Nine neutrons in the 0j15/2 shell with a Gaussian force: bounds on the ground state

Nine neutrons occupy one j = 15/2 orbit, a finite basis of 16 states. In MeV,
H = −2 n₀ − 1.85 n₂ − 1.58 n₄ − 1.29 n₆ − 1.08 n₈ − 0.97 n₁₀ − 0.99 n₁₂ − 1.27 n₁₄,
where n_J counts the pairs of angular momentum J = 0, 2, …, 14. The pair energies come, scaled and rounded, from an attraction ∝ exp(−r²/μ²) that is the same in all partial waves, with μ = 2 in units of the oscillator length. Bound E, the lowest of the 468 levels with any total spin I.

Bounds are rounded outwards (lower ones down, upper ones up), and the certificate's collected terms down. Gaps and percentages come from the printed numbers.

⟨H⟩ depends only on the mean n_J ≥ 0, so minimizing it under any conditions that every state obeys bounds E from below. There are 9·8/2 = 36 pairs, so E ≥ 36·(−2) = −72. That minimum has n₀ = 36.

The square of the rank-k multipole operator (k = 1, …, 15) can't be negative. Recoupled into pairs, it is G_k = 9 + 2 Σ R_k(J) n_J ≥ 0, with R_k(J) = −16{15/2 15/2 J; 15/2 15/2 k} (a 6j symbol). The seven holes form pairs too. In a channel of w = 2J + 1 states, reordering the operators counts h_J = n_J + w(1 − 2·9/16) ≥ 0 of them, so n₀ ≥ 1/8, n₂ ≥ 5/8, n₄ ≥ 9/8, n₆ ≥ 13/8, n₈ ≥ 17/8, n₁₀ ≥ 21/8, n₁₂ ≥ 25/8 and n₁₄ ≥ 29/8. With v particles unpaired (the seniority), the quasi-spin Casimir gives n₀ = (9 − v)(9 − v)/32. The levels divide into 1 with v = 1, 27 with v = 3, 162 with v = 5 and 278 with v = 7, so n₀ ≤ 2.

Of these 24 inequalities the minimum violates 16. Each step imposes the violated one that raises the bound most. Only the closest runners-up are named, and bounds come from the unrounded minima.
1. G₁₅ ≈ 9 − 2 n₀ − 1.3725 n₂ − 0.5635 n₄ − 0.1342 n₆ − 0.0175 n₈ − 0.0011 n₁₀ − 3×10⁻⁵ n₁₂ − 2×10⁻⁷ n₁₄ is −63 there. Imposing G₁₅ ≥ 0 gives E ≥ −50.68, at n₄ ≈ 15.97 and n₁₄ ≈ 20.03. In its place, G₃ (which was −63) would give −54.84, G₁ (which was −63) would give −58.04 and G₅ (which was −63) would give −63.26.
2. G₄ = 9 + (529074 n₀ + 297882 n₂ − 57214 n₄ − 233478 n₆ − 82278 n₈ + 179010 n₁₀ + 85722 n₁₂ − 248430 n₁₄)/264537 is −13.3 there. Imposing G₄ ≥ 0 gives E ≥ −48.21, at n₄ ≈ 15.956, n₁₀ ≈ 8.215 and n₁₄ ≈ 11.829. In its place, G₆ (which was −17) would give −49.43, n₁₂ ≥ 25/8 would give −49.80 and n₁₀ ≥ 21/8 would give −49.89.
3. G₆ = 9 + (125970 n₀ + 21242 n₂ − 55590 n₄ + 4802 n₆ + 39882 n₈ − 36270 n₁₀ + 16354 n₁₂ − 38870 n₁₄)/62985 is −17.1 there. Imposing G₆ ≥ 0 gives E ≥ −47.10, at n₂ ≈ 5.94, n₄ ≈ 1.51, n₁₂ ≈ 9.07 and n₁₄ ≈ 19.48. In its place, G₁₁ (which was −8.2) would give −47.88.
4. Imposing n₁₀ ≥ 21/8 gives E ≥ −47.03, at n₂ ≈ 6.52, n₈ ≈ 2.40, n₁₀ = 21/8, n₁₂ ≈ 4.42 and n₁₄ ≈ 20.03. In its place, G₈ (which was −3.8) would give −47.05.
5. Imposing n₆ ≥ 13/8 gives E ≥ −47.00, at n₂ ≈ 6.38, n₆ = 13/8, n₈ ≈ 1.02, n₁₀ = 21/8, n₁₂ ≈ 5.27 and n₁₄ ≈ 19.08. In its place, n₀ ≥ 1/8 would give −47.02.
6. Imposing n₀ ≥ 1/8 gives E ≥ −47.00, at n₀ = 1/8, n₂ ≈ 6.20, n₆ = 13/8, n₈ ≈ 0.822, n₁₀ = 21/8, n₁₂ ≈ 5.37 and n₁₄ ≈ 19.23. In its place, G₃ (which was −12) would give −47.00.
7. G₃ = 9 − (881790 n₀ + 642694 n₂ + 194470 n₄ − 236642 n₆ − 400722 n₈ − 164970 n₁₀ + 294294 n₁₂ + 248430 n₁₄)/440895 is −12.1 there. Imposing G₃ ≥ 0 gives E ≥ −47.00, at n₀ = 1/8, n₂ ≈ 2.917, n₄ ≈ 7.836, n₆ = 13/8, n₈ ≈ 6.271, n₁₀ = 21/8, n₁₂ ≈ 3.547 and n₁₄ ≈ 11.054. In its place, G₅ (which was −9.4) would give −47.00.
8. G₁ = 9 − (510 n₀ + 486 n₂ + 430 n₄ + 342 n₆ + 222 n₈ + 70 n₁₀ − 114 n₁₂ − 330 n₁₄)/255 is −2.49 there. Imposing G₁ ≥ 0 gives E ≥ −46.98, at n₀ = 1/8, n₂ ≈ 3.57, n₄ ≈ 6.25, n₆ = 13/8, n₈ ≈ 6.21, n₁₀ ≈ 3.42, n₁₂ ≈ 2.40 and n₁₄ ≈ 12.40. In its place, G₈ (which was −0.23) would give −46.99.
9. G₅ = 9 − (25194 n₀ + 9386 n₂ − 8758 n₄ − 7462 n₆ + 6738 n₈ + 4914 n₁₀ − 9438 n₁₂ + 11154 n₁₄)/12597 is −2.4 there. Imposing G₅ ≥ 0 gives E ≥ −46.75, at n₀ ≈ 2.56, n₄ ≈ 5.13, n₆ ≈ 7.26, n₈ ≈ 0.509, n₁₀ ≈ 6.21, n₁₂ ≈ 2.22 and n₁₄ ≈ 12.10. In its place, n₁₂ ≥ 25/8 would give −46.84.
10. Imposing n₁₂ ≥ 25/8 gives E ≥ −46.67, at n₀ ≈ 1.86, n₄ ≈ 8.12, n₆ ≈ 2.28, n₈ ≈ 4.82, n₁₀ ≈ 3.94, n₁₂ = 25/8 and n₁₄ ≈ 11.86. In its place, n₈ ≥ 17/8 would give −46.72.
11. G₁₁ ≈ 9 − 2 n₀ + 1.0073 n₂ − 0.7545 n₄ + 0.5643 n₆ − 0.1978 n₈ − 0.6286 n₁₀ − 0.1167 n₁₂ − 0.0035 n₁₄ is −3.40 there. Imposing G₁₁ ≥ 0 gives E ≥ −46.67, at n₀ ≈ 1.28, n₂ ≈ 1.18, n₄ ≈ 7.15, n₆ ≈ 2.80, n₈ ≈ 4.63, n₁₀ ≈ 3.98, n₁₂ = 25/8 and n₁₄ ≈ 11.86. In its place, n₂ ≥ 5/8 would give −46.67.
Now all 24 hold, and G₁₅, n₁₀ ≥ 21/8, n₆ ≥ 13/8 and n₀ ≥ 1/8 are no longer tight. For a certificate, subtract the conditions with rounded multipliers, collect terms, and give all 36 pairs the lowest coefficient:
H ≥ H − 0.1711 G₄ − 0.02163 G₆ − 0.3252 G₃ − 0.2125 G₁ − 0.1058 G₅ − 0.08608 h₁₂ − 0.0021 G₁₁
≥ −7.2760 − 1.0943 n₀ − 1.0943 n₂ − 1.0942 n₄ − 1.0941 n₆ − 1.0941 n₈ − 1.0941 n₁₀ − 1.0941 n₁₂ − 1.0941 n₁₄
≥ −7.2760 − 36·1.0943 ≥ −46.68. The unrounded certificate, which isn't printed, proves the stronger −46.67.
Leaving out one group at a time, the linear program falls to −55.67 without the odd-rank G_k, to −47.17 without the even-rank G_k and to −46.74 without the hole pairs, and can spare seniority.

Trial states in this sector bound E from above. The one of seniority 1, with n_J ≈ 2.00, 1.43, 2.57, 3.71, 4.86, 6.00, 7.14, 8.29, gives E ≤ −44.15. The best vector in 468 determinants (20 ms), with n_J ≈ 0.23, 3.16, 3.49, 4.41, 4.63, 4.70, 5.82, 9.57, gives E ≤ −44.96. The best vector's excess of 1.72 MeV over −46.68 comes from the certificate's terms (multiplier times value in the unrounded state), led by 0.1711·3.01 for G₄ (30%), 0.3252·1.46 for G₃ (28%), 0.1058·2.81 for G₅ (17%), 0.08608·2.70 for h₁₂ (14%) and 0.2125·0.388 for G₁ (5%).

For O of the form a†a†a† (T1) or a†a†a (T2), the three-body terms of O†O + OO† ≥ 0 cancel, which leaves 40 matrix conditions on the n_J, of size ≤ 8. Step 11 violates 27, above all T2 at rank 9/2. That one implies 9 n₀ + 6 n₂ + 11 n₄ + 34 n₆ + 14 n₈ − 5 n₁₀ + 101 n₁₂ − 80 n₁₄ ≥ 0, where step 11 has −396, and this cut alone gives −46.16. With all 40, a minimum (uncertified) has n_J ≈ 1.79, 1.06, 4.53, 4.23, 4.54, 4.48, 5.68, 9.69.
conditions | E ≥ | gap | time
sum rules | −72.00 | 1235% | <1 ms
linear program | −46.67 | 78% | 2 ms
+ T1 | −45.58 | 28% | 20 ms
+ T2 | −45.34 | 17% | 50 ms
Gaps to the upper bound are shares of the 2.19 MeV of binding below −42.77, the mean energy of all states. So −45.34 ≤ E ≤ −44.96 MeV, with the lower bound from the T2 row, whose own certificate isn't printed.

At fixed I, Σ J(J + 1) n_J is fixed too, and each spin gets its own two lower bounds and upper bound. Here are eight of them.
I | levels | linear program | + T1, T2 | E ≤
1/2 | 4 | −46.66 | −45.28 | −44.08
3/2 | 10 | −46.65 | −45.31 | −44.30
5/2 | 13 | −46.64 | −45.29 | −44.50
7/2 | 17 | −46.61 | −45.28 | −44.62
9/2 | 21 | −46.58 | −45.25 | −44.96
11/2 | 24 | −46.54 | −45.22 | −44.94
13/2 | 25 | −46.50 | −45.19 | −44.88
15/2 | 29 | −46.46 | −45.15 | −44.78
The ground state lies at or below −44.96. Run on all 31 possible spins, listed or not, the linear program leaves I ≤ 41/2 for it, the least bound among the rest being −44.91 at I = 43/2. Adding T1 and T2 leaves I ≤ 19/2, the least bound among the rest being −44.95 at I = 21/2. The least of all the spins' bounds, at I = 3/2, sharpens the result to E ≥ −45.31 MeV.